A contact force in a linear-plus-quartic potential

(a) A particle on the line has H = −d²/dx² − 3δ(x) + V with V = x⁴/2 + 9|x| (ħ²/2m = 1). Enclose its lowest energy E₀.
(b) As in (a), with V = 2x⁴ + 9|x|.
(c) As in (a), with V = 9x⁴ + 9|x|.

Bounds are rounded outwards (lower ones down, upper ones up). Gaps and percentages come from the rounded numbers as printed.

(a) The ground state is even, so work on x > 0. The energy is ∫(ψ′² + Vψ²) − (3/2)ψ(0)². Completing the square with any W gives ∫((ψ′ + Wψ)² + Uψ²), with U = V + W′ − W², plus a boundary term. The boundary term is (W(0) − 3/2)ψ(0)², so W(0) = 3/2 gives E₀ ≥ inf U.

For W = 3/2, U = x⁴/2 + 9x − 9/4, and
  U + 9/4 = x⁴/2 + 9x ≥ 0
so E₀ ≥ −9/4 = −2.25.

With W = 3/2 + ax, inf U is largest near a = 1.85. For W = 3/2 + 9x/5, U = x⁴/2 + 9x + 9/5 − (81x²/25 + 27x/5 + 9/4), and
  U + 9/20 = x⁴/2 − 81x²/25 + 18x/5 = x(x − 3/2)²(x/2 + 3/2) + 27x²/200 + 9x/40 ≥ 0
so E₀ ≥ −9/20 = −0.45.

With W = 3/2 + ax + bx², inf U is largest near a = 2.28 and b = −0.707. For W = 3/2 + 57x/25 − 17x²/25, U = x⁴/2 + 9x + 57/25 − 34x/25 − (289x⁴/625 − 1938x³/625 + 1974x²/625 + 171x/25 + 9/4), and
  U − 3/100 = x(x − 1/2)²(47x/1250 + 28297/10000) + (3087/10000)x(x − 23/42)² ≥ 0
so E₀ ≥ 3/100 = 0.03.

Upper bound. In this form of the energy a trial state needs no condition at 0. Take ψ = (1 + 21x/10)φ with φ = e^(−7x/2), so that ψ′/φ = −147x/20 − 7/5. Averaging over the normalized φ², ⟨xⁿ⁺¹⟩/⟨xⁿ⟩ = (n + 1)/7, so ⟨x⟩ = 1/7, ⟨x²⟩ = 2/49, ⟨x³⟩ = 6/343, ⟨x⁴⟩ = 24/2401, ⟨x⁵⟩ = 120/16807 and ⟨x⁶⟩ = 720/117649. Then
  norm = ⟨441x²/100 + 21x/5 + 1⟩ = 9/50 + 3/5 + 1 = 89/50
  kinetic = ⟨21609x²/400 + 1029x/50 + 49/25⟩ = 441/200 + 147/50 + 49/25 = 1421/200
  potential = ⟨441x⁶/200 + 21x⁵/10 + x⁴/2 + 3969x³/100 + 189x²/5 + 9x⟩ = 162/12005 + 36/2401 + 12/2401 + 243/350 + 54/35 + 9/7 = 426939/120050
Also ψ(0)²/∫φ² = 7, so E₀ ≤ (1421/200 + 426939/120050 − 21/2)/(89/50) < 0.091.

So 0.030 ≤ E₀ ≤ 0.091, a gap of 2.6% of the height above the sum of min V and the bare contact level (2.33). Numerically (uncertified) E₀ ≈ 0.0800. On the same scale the lower bounds −2.250, −0.450 and 0.030 miss it by 100%, 23% and 2.1%, and the upper by 0.47%.

(b) The boundary term is (W(0) − 3/2)ψ(0)², so W(0) = 3/2 gives E₀ ≥ inf U.

For W = 3/2, U = 2x⁴ + 9x − 9/4, and
  U + 9/4 = 2x⁴ + 9x ≥ 0
so E₀ ≥ −9/4 = −2.25.

With W = 3/2 + ax, inf U is largest near a = 2.13. For W = 3/2 + 17x/8, U = 2x⁴ + 9x + 17/8 − (289x²/64 + 51x/8 + 9/4), and
  U + 3/20 = 2x⁴ − 289x²/64 + 21x/8 + 1/40 = x(x − 7/8)²(2x + 7/2) + (5/64)(x − 7/20)² + 79/5120 ≥ 0
so E₀ ≥ −3/20 = −0.15.

With W = 3/2 + ax + bx², inf U is largest near a = 2.31 and b = −0.649. For W = 3/2 + 23x/10 − 3x²/5, U = 2x⁴ + 9x + 23/10 − 6x/5 − (9x⁴/25 − 69x³/25 + 349x²/100 + 69x/10 + 9/4), and
  U − 1/20 = 41x⁴/25 + 69x³/25 − 349x²/100 + 9x/10 = x(x − 1/2)²(41x/25 + 63/20) + (5/4)x(x − 3/10)² ≥ 0
so E₀ ≥ 1/20 = 0.05.

Upper bound. Take ψ = (1 + 5x/2)φ with φ = e^(−15x/4), so that ψ′/φ = −75x/8 − 5/4. Averaging over the normalized φ², ⟨xⁿ⁺¹⟩/⟨xⁿ⟩ = 2(n + 1)/15, so ⟨x⟩ = 2/15, ⟨x²⟩ = 8/225, ⟨x³⟩ = 16/1125, ⟨x⁴⟩ = 128/16875, ⟨x⁵⟩ = 256/50625 and ⟨x⁶⟩ = 1024/253125. Then
  norm = ⟨25x²/4 + 5x + 1⟩ = 2/9 + 2/3 + 1 = 17/9
  kinetic = ⟨5625x²/64 + 375x/16 + 25/16⟩ = 25/8 + 25/8 + 25/16 = 125/16
  potential = ⟨25x⁶/2 + 10x⁵ + 2x⁴ + 225x³/4 + 45x² + 9x⟩ = 512/10125 + 512/10125 + 256/16875 + 4/5 + 8/5 + 6/5 = 188138/50625
Also ψ(0)²/∫φ² = 15/2, so E₀ ≤ (125/16 + 188138/50625 − 45/4)/(17/9) < 0.148.

So 0.050 ≤ E₀ ≤ 0.148, a gap of 4.1% of the height above the sum of min V and the bare contact level (2.37). Numerically (uncertified) E₀ ≈ 0.1240. On the same scale the lower bounds −2.250, −0.150 and 0.050 miss it by 100%, 12% and 3.1%, and the upper by 1.0%.

(c) The boundary term is (W(0) − 3/2)ψ(0)², so W(0) = 3/2 gives E₀ ≥ inf U.

For W = 3/2, U = 9x⁴ + 9x − 9/4, and
  U + 9/4 = 9x⁴ + 9x ≥ 0
so E₀ ≥ −9/4 = −2.25.

With W = 3/2 + ax, inf U is largest near a = 2.41. For W = 3/2 + 12x/5, U = 9x⁴ + 9x + 12/5 − (144x²/25 + 36x/5 + 9/4), and
  U − 3/20 = 9x⁴ − 144x²/25 + 9x/5 = 9x²(x − 1/2)² + 9x(x − 89/200)² + 711x/40000 ≥ 0
so E₀ ≥ 3/20 = 0.15.

Upper bound. Take ψ = (1 + 8x/3)φ with φ = e^(−4x), so that ψ′/φ = −32x/3 − 4/3. Averaging over the normalized φ², ⟨xⁿ⁺¹⟩/⟨xⁿ⟩ = (n + 1)/8, so ⟨x⟩ = 1/8, ⟨x²⟩ = 1/32, ⟨x³⟩ = 3/256, ⟨x⁴⟩ = 3/512, ⟨x⁵⟩ = 15/4096 and ⟨x⁶⟩ = 45/16384. Then
  norm = ⟨64x²/9 + 16x/3 + 1⟩ = 2/9 + 2/3 + 1 = 17/9
  kinetic = ⟨1024x²/9 + 256x/9 + 16/9⟩ = 32/9 + 32/9 + 16/9 = 80/9
  potential = ⟨64x⁶ + 48x⁵ + 9x⁴ + 64x³ + 48x² + 9x⟩ = 45/256 + 45/256 + 27/512 + 3/4 + 3/2 + 9/8 = 1935/512
Also ψ(0)²/∫φ² = 8, so E₀ ≤ (80/9 + 1935/512 − 12)/(17/9) = 3079/8704 < 0.354.

So 0.150 ≤ E₀ ≤ 0.354, a gap of 8.0% of the height above the sum of min V and the bare contact level (2.54). Numerically (uncertified) E₀ ≈ 0.2876. On the same scale the lower bounds −2.250 and 0.150 miss it by 100% and 5.4%, and the upper by 2.6%.